Bottom of the lowest band, from local energies, in a simple cubic lattice with space group Pm3̄n

A particle in the infinite continuum has H = −∇² + V, where

V = 0.5 C₁ − 1.5 C₂
C₁ = cos 2x cos y − cos 2x cos z + cyclic
C₂ = cos 2x cos y cos z + cyclic

Lengths are in units of a/2π and energies of (2πħ/a)²/2m, for a cube of side a. Reciprocal vectors G = (h, j, l) have integer entries, and |G|² = h² + j² + l². Bound the least energy E₀, which is measured from V's mean. “+ cyclic” adds the two images, under x → y → z → x, of all the terms before it in its sum.

Bounds are rounded outwards (lower ones down, upper ones up). Percentages come from the printed numbers.

Term by term V ≥ −(0.5×6 + 1.5×3) = −7.5, and subdividing the cell proves V ≥ v = −4.51. To improve on E₀ ≥ −4.51, write H = (∇ + ∇S)†·(∇ + ∇S) + ε, with S real and periodic. Here ε = V + ∇²S − |∇S|² is the local energy of exp(−S). The first term is nonnegative and annihilates exp(−S), so min ε ≤ E₀ ≤ max ε (Barta).

Build S from C₁ and C₂. Each symmetrized wave C below has −∇²C = tC, so its coefficient in ∇Cᵢ·∇Cⱼ is that in CᵢCⱼ times (tᵢ + tⱼ − t)/2.

wave | t | size at most
C₁ | 5 | 6
C₂ | 6 | 3
C₃ = cos(x + y) + cos(x − y) + cyclic | 2 | 6
C₄ = cos 2x + cos 2y + cos 2z | 4 | 3
C₅ = cos(2x + 2y) + cos(2x − 2y) + cyclic | 8 | 6
C₆ = cos 3x cos y + cos 3x cos z + cyclic | 10 | 6
C₇ = cos 2x cos 2y cos 2z | 12 | 1
C₈ = cos 3x cos 2y − cos 3x cos 2z + cyclic | 13 | 6
C₉ = cos 3x cos 2y cos z + cos 3x cos y cos 2z + cyclic | 14 | 6
C₁₀ = cos 4x + cos 4y + cos 4z | 16 | 3
C₁₁ = cos 4x cos y − cos 4x cos z + cyclic | 17 | 6
C₁₂ = cos 4x cos y cos z + cyclic | 18 | 3
C₁₃ = cos(3x + 3y) + cos(3x − 3y) + cyclic | 18 | 6
C₁₄ = cos 4x cos 2y + cos 4x cos 2z + cyclic | 20 | 6
C₁₅ = cos 4x cos 2y cos z − cos 4x cos y cos 2z + cyclic | 21 | 6
C₁₆ = cos 3x cos 3y cos 2z + cyclic | 22 | 3
C₁₇ = cos 4x cos 2y cos 2z + cyclic | 24 | 3

C₁² = 3/2 − (3/4) C₃ + (1/2) C₄ + 2 C₂ − (1/2) C₅ − (1/2) C₆ − 3 C₇ + C₉ + (1/2) C₁₀ − C₁₂ − (1/4) C₁₃ + (1/4) C₁₄, so |∇C₁|² = 15/2 − 3 C₃ + (3/2) C₄ + 4 C₂ − (1/2) C₅ + 3 C₇ − 2 C₉ − (3/2) C₁₀ + 4 C₁₂ + C₁₃ − (5/4) C₁₄
C₁C₂ = (1/2) C₁ − (1/4) C₈ − (1/4) C₁₁ + (1/4) C₁₅, so ∇C₁·∇C₂ = (3/2) C₁ + (1/4) C₈ + (3/4) C₁₁ − (5/4) C₁₅
C₂² = 3/8 + (1/8) C₃ + (1/4) C₄ + (1/4) C₂ + (1/16) C₅ + (1/4) C₆ + (1/4) C₉ + (1/8) C₁₀ + (1/8) C₁₃ + (1/8) C₁₄ + (1/4) C₁₆ + (1/8) C₁₇, so |∇C₂|² = 9/4 + (5/8) C₃ + C₄ + (3/4) C₂ + (1/8) C₅ + (1/4) C₆ − (1/4) C₉ − (1/4) C₁₀ − (3/8) C₁₃ − (1/2) C₁₄ − (5/4) C₁₆ − (3/4) C₁₇

For S = s₁C₁ + s₂C₂, ε has mean −7.5 s₁² − 2.25 s₂², and its terms include C₁ times 0.5 − 5 s₁ − 3 s₁s₂ and C₂ times −1.5 − 6 s₂ − 4 s₁² − 0.75 s₂².

The coefficients 0.1 and −0.25 would make ∇²S cancel V. Tuned for a term-by-term estimate, S = 0.12 C₁ − 0.26 C₂ gives
ε = −0.2601 − 0.0064 C₁ − 0.0483 C₂ + 0.00095 C₃ − 0.0892 C₄ − 0.00125 C₅ − 0.0169 C₆ − 0.0432 C₇ + 0.0156 C₈ + 0.0457 C₉ + 0.0385 C₁₀ + 0.0468 C₁₁ − 0.0576 C₁₂ + 0.01095 C₁₃ + 0.0518 C₁₄ − 0.078 C₁₅ + 0.0845 C₁₆ + 0.0507 C₁₇.
The waves add up to at most 2.7957 in size, so E₀ ≥ −3.056.

Tuned for the true minimum, S = 0.12 C₁ − 0.24 C₂ gives
ε = −0.2376 − 0.0136 C₁ − 0.1608 C₂ + 0.0072 C₃ − 0.0792 C₄ − 0.0144 C₆ − 0.0432 C₇ + 0.0144 C₈ + 0.0432 C₉ + 0.036 C₁₀ + 0.0432 C₁₁ − 0.0576 C₁₂ + 0.0072 C₁₃ + 0.0468 C₁₄ − 0.072 C₁₅ + 0.072 C₁₆ + 0.0432 C₁₇.
Subdivision proves −0.774 ≤ ε ≤ 0.35 everywhere.

Since min ε is concave in S, it can be maximized numerically, and then proved by subdivision. The listed waves join S in order of their terms' sizes in the last ε above. The shortfall is measured from the upper end of −0.2648 ≤ E₀ ≤ −0.2647, which Ritz's method and a Schur complement give in 712 fully symmetric functions (the ground state is positive, so it has that symmetry).

waves in S | rounded coefficients of C₁, C₂ | E₀ ≥ | relative shortfall | time
C₁ and C₂ | 0.11, −0.25 | −0.773 | 192% | 0.6 s
+ C₁₄, C₁₅ | 0.10, −0.24 | −0.751 | 184% | 2.1 s
+ C₄, C₉, C₁₁ | 0.13, −0.25 | −0.453 | 71% | 0.9 s
+ C₆, C₁₀, C₁₂, C₁₆, C₁₇ | 0.12, −0.27 | −0.383 | 45% | 1.1 s
+ C₃, C₅, C₇, C₈, C₁₃ | 0.12, −0.26 | −0.312 | 18% | 1.0 s

Add one wave to C₁ and C₂ and optimize again, for six of the 15 others. C₄ with a rounded coefficient of −0.048 gives E₀ ≥ −0.596 (removing 35% of the shortfall), C₉ with 0.0036 gives −0.708 (13%), C₁₄ with 0.0027 gives −0.760 (2.6%) and C₁₆ with 0.0030 gives −0.685 (17%). C₁₁ and C₁₅ each remove little or nothing.

Second-order perturbation theory gives −0.5²×(3/2)/5 − 1.5²×(3/8)/6 ≈ −0.2156, which is provably too high, by about 19% of |E₀|.